Weighted cluster bounds for the periodic Anderson model on the square lattice at n = 2

Spin-½ electrons move on an infinite two-dimensional lattice. Each site i also has a second orbital, labelled i′. The bond vectors, in the lattice basis, are (1,0), (0,1). Each site has four bonds.

  H = −Σ_bonds t T_ij + Σ_sites [U₂ d_i′ + ε′ n_i′ − v T_ii′],

with T_ij = Σ_σ (c†_iσ c_jσ + h.c.), n_i = n_i↑ + n_i↓ and d_i = n_i↑ n_i↓. Here t = 1, U₂ = 4, ε′ = −1 and v = 0.5. There are n = 2 electrons per site, and e is the ground-state energy per site. How well do clusters of 2 to 4 sites, and stars, bound e from below?

Bounds are rounded outwards (lower ones down, upper ones up), and levels are rounded down unless marked “about”. Unless stated otherwise, gaps and percentages come from the printed numbers.

Single bonds. Sharing each site's terms equally among its bonds writes H as a sum of two-site operators h.
  2 per cell: h = −T_12 − 0.125(T_11′ + T_22′) + (d_1′ + d_2′) − 0.25(n_1′ + n_2′). With N = 0 to 8 electrons the lowest levels are 0, −0.625 − 0.125√10 ≥ −1.0203, −2.0404, −2.2972, −2.5222, −1.8396, −1.0997, 0.125 − 0.125√2 ≥ −0.0518 and 1.
A bond holds N = 4 on average, and that level lies on the levels' lower convex hull, so e ≥ 2 × [−2.5222] = −5.0444.

Stars. Give each site its own terms and half of each of its bonds. Its neighbours then enter through a single orbital 2, with hopping ½√(Σt²).
  Σt² = 4 × 1², so h = −T_12 − 0.5 T_11′ + 4 d_1′ − n_1′, with lowest levels 0, −1.3808, −2.5571, −3.0969, −2.2600, −1.0904 and 2 for N = 0 to 6.
So e ≥ −3.0969.

Upper bounds come from trial states. Uncorrelated sites, filled at random so as to minimize just the on-site terms, have energy about −1.4812. A Hartree–Fock state in a quadrupled cell (local spins up to 0.47 per orbital, hardly any net spin) gives e ≤ −2.7228. Separate strips holding 4/5 of the bonds, in matrix-product states of bond dimension 50, give e ≤ −2.4637. A gap is the distance from a lower bound to −2.7228, relative to the energy −1.4812 + 2.7228 = 1.2416 gained over the uncorrelated sites.

Anderson's clusters. Averaging a ground state over the lattice's symmetries keeps its energy and gives equivalent terms equal means. So if a cluster operator h has the same total coefficient, for each type of term, as one cell of H − μ Σ (n_i + n_i′), then e − 2μ = ⟨h⟩, which is at least the lowest level λ of h over all sectors of particle number and Sᶻ. Each bound has its own best μ, and a cluster's means refer to a mixture of the lowest states of h with the right density. The table gives the lower bound on e when each total is shared equally, and when the shares are optimized. Sites are named by position, so 10 is the site at (1,0).
row | sites | shape | bonds | largest sector | equal weights | optimized | gap | seconds
(a) | 00 01 10 | path | 2 | 400 | −3.9880 | −3.9095 | 96% | 0.4
(b) | 00 01 10 11 | 4-ring | 4 | 4900 | −3.2193 | −3.2193 | 40% | 1
(c) | 00 01 02 11 | star | 3 | 4900 | −3.5379 | −3.3992 | 54% | 21
No row reaches the star bound.

Number the sites as listed, from 1. Row (a) has bonds 12 13. In its certificate, at μ = 0.04, h is the sum over rows of the coefficient times the average of the operators.
operators | equal share | mean at equal shares (uncertified) | optimized coefficient, rounded
T_ii′, total −0.5:
  T_11′ | 1/3 | 0.18 | −0.5
  T_22′, T_33′ | 2/3 | 0.74 | 0
d_i′, total 4:
  d_1′ | 1/3 | 0.003 | 4
  d_2′, d_3′ | 2/3 | 0.02 | 0
n_i′, total −1.04:
  n_1′ | 1/3 | 1.00 | −1.04
  n_2′, n_3′ | 2/3 | 0.93 | 0
n_i, total −0.04:
  n_1 | 1/3 | 1.00 | −0.04
  n_2, n_3 | 2/3 | 1.07 | 0
The terms that leave no choice add −2(T_12 + T_13)/2.
With 0, 1, 2, … electrons the lowest levels are about 0.00, −1.65, −3.24, −3.989, −3.989, −3.989, −3.989, −3.989, −3.989, −3.989, −2.77, −1.22, 1.84. The proved minimum gives e ≥ −3.9895 + 0.04 × 2 = −3.9095. Equal weights let ⟨T_22′⟩ exceed ⟨T_11′⟩ by 0.56, and the optimum brings both to about 0.33.

Reweighting (a) gains 0.0785, or 6.2% of its gap at equal weights. By the unrounded bounds of separate runs, reweighting only T_ii′ gives 83% of that gain, only n_i′ with n_i gives 18% and only d_i′ gives 8%. Reweighting all but T_ii′ gives 38%, all but n_i′ with n_i gives 90% and all but d_i′ gives 84%.

The gap 1.1867 of (a) splits among the terms of H by the difference of their uncertified means:
term | coefficient per site | mean in the bound | in the best trial state | part of the gap
T_ii′ | −0.5 | 0.3276 | 0.4319 | −0.052
T_ij | −2 | 1.3931 | 0.7888 | 1.209
d_i′ | 4 | 0.0066 | 0.0099 | 0.013
n_i′ | −1 | 0.9859 | 0.9688 | 0.017

Result: −3.0969 ≤ e ≤ −2.7228, a gap of 30%. The lower bound comes from the stars, as worked above.